Ground-state energy of soft matter in 5 dimensions with the flat-topped repulsion exp(−(r/1.24)⁶)

Identical classical particles lie in 5 dimensions at mean density 1, with the pair energy v(r) = exp(−(r/1.24)⁶). They may coincide. Bound e₀, the infimum of the energy per particle e over all periodic configurations, with any cell and any number of particles in it.

Bounds are rounded outwards (lower ones down, upper ones up). Unless stated otherwise, gaps come from the printed bounds, and shares of the gap are rounded so that they add up.

Poisson summation gives, for any smooth and rapidly falling radial h,
e = [ĥ(0) − h(0)]/2 + ½ Σ n (v − h)(r) + ½ Σ m ĥ(k),
where n is the mean number of partners at distance r, m ≥ 0 is the Bragg intensity at |k| > 0 (1 for each reciprocal vector of a lattice), and transforms use exp(−2πik·x). The first term is Cohn and Kumar's bound if h ≤ v and ĥ ≥ 0. Numerically v̂(0) = 14.52, and v̂ dips to −0.33 at k = 0.88, so h = v isn't allowed. The D₅* crystal has its first Bragg shell at 1.231, and putting that at the dip would take (1.231/0.88)⁵ = 5.4 particles per site.

The best trial crystal from a wider scan, and four of its rivals, with each pair on a site costing v(0) = 1. Both v and e use the unrounded r, and e covers all shells, with the tail bounded.
crystal | per site | first three r (n) on other sites | v(r) | e, at most
D₅ | 4 | 1.625 (160), 2.297 (360), 2.814 (960) | 0.00637, <10⁻¹², <10⁻¹² | 2.010
D₅ | 5 | 1.699 (200), 2.402 (450), 2.942 (1200) | 0.00135, <10⁻¹², <10⁻¹² | 2.135
A₅⁺³ | 5 | 1.659 (150), 2.032 (150), 2.623 (660) | 0.00322, 3.9×10⁻⁹, <10⁻¹² | 2.242
A₅⁺³ | 4 | 1.587 (120), 1.943 (120), 2.509 (528) | 0.0124, 3.68×10⁻⁷, <10⁻¹² | 2.245
D₅* | 4 | 1.516 (40), 1.695 (128), 2.144 (160) | 0.0356, 0.00148, 2.6×10⁻¹² | 2.307
Thick alternating slabs of two crystals do better: D₅ with 5 per site (volume 0.87 per particle, e ≤ 2.3731) and D₅ with 4 per site (volume 1.02 per particle, e ≤ 1.9514). The lever rule gives them 2/15 and 13/15 of the particles, so e₀ ≤ 2.008.

A certificate of degree 3. With x = 0.6πr² and y = πk²/0.6, the transform takes x, x², x³ times e⁻ˣ to 2.5 − y, 8.75 − 7y + y², 39.375 − 47.25y + 13.5y² − y³ times 0.6^(−5/2) e⁻ʸ. So
h = (0.998 + 0.1x + 0.145x² − 0.0348x³) e⁻ˣ has
ĥ = 0.6^(−5/2) (1.1465 + 0.5293y − 0.3248y² + 0.0348y³) e⁻ʸ.
Interval arithmetic proves h ≤ v and ĥ ≥ 0. It's nearly tight at r = 0 (v = 1.000, h = 0.9980), r = 1.67 (v = 0.002561, h = 0.002476) and k = 1 (ĥ = 0.00017). With ĥ(0) = 4.1115 it gives e₀ ≥ 1.55.

Higher degrees, verified in the same way, with the best of five widths. Gaps are relative to the upper bound. The shells (uncertified) are the first with a weight over 0.001 in the relaxed optimum, the cheapest n, m ≥ 0 that obey Poisson's formula to that degree. No configuration need have them.
degree | x/πr² | r (n) | k (m) | lower bound | gap | seconds (for that width)
3 | 0.6 | 0 (2.56), 1.666 (212) | 1.003 (59.6) | 1.572 | 22% | 0.02
7 | 0.6 | 0 (2.85), 1.657 (192), 2.577 (1046) | 0.967 (50), 1.503 (272) | 1.748 | 13% | 0.04
15 | 0.6 | 0 (2.88), 1.654 (189), 2.515 (783) | 0.962 (48.6), 1.462 (202) | 1.775 | 12% | 0.08
27 | 0.6 | 0 (2.88), 1.654 (189), 2.512 (767) | 0.962 (48.6), 1.46 (198) | 1.776 | 12% | 0.1
Degree 41 gave no better verified bound. So 1.776 ≤ e₀ ≤ 2.008.

The gap, from unrounded values, shell by shell in the best trial state (within a slab, m is multiplied by its density):
crystal, per site | shell | n or m | share of gap
D₅, 5 | r = 0 | 4 | under 0.1%
D₅, 5 | r = 1.652 | 200 | under 0.1%
D₅, 5 | k = 0.856 | 11.5 | 6.9%
D₅, 5 | k = 0.957 | 36.8 | under 0.1%
D₅, 4 | r = 0 | 3 | under 0.1%
D₅, 4 | r = 1.631 | 160 | 7.1%
D₅, 4 | k = 0.867 | 9.8 | 28.5%
D₅, 4 | k = 0.969 | 31.4 | 0.3%
The density difference between the slabs, which is intensity near k = 0, supplies 2.9%. Farther shells supply 54.3%.

The last h also proves e₀ ≥ 2.276ρ − 0.5 at every density ρ. If no two particles are closer than r₀, h ≤ v is only needed beyond it, and degree 41 gives e ≥ 1.868 for r₀ = 0.2, e ≥ 1.997 for r₀ = 0.3 and e ≥ 2.545 for r₀ = 0.5. So no configuration that keeps all particles 0.5 apart can reach e₀.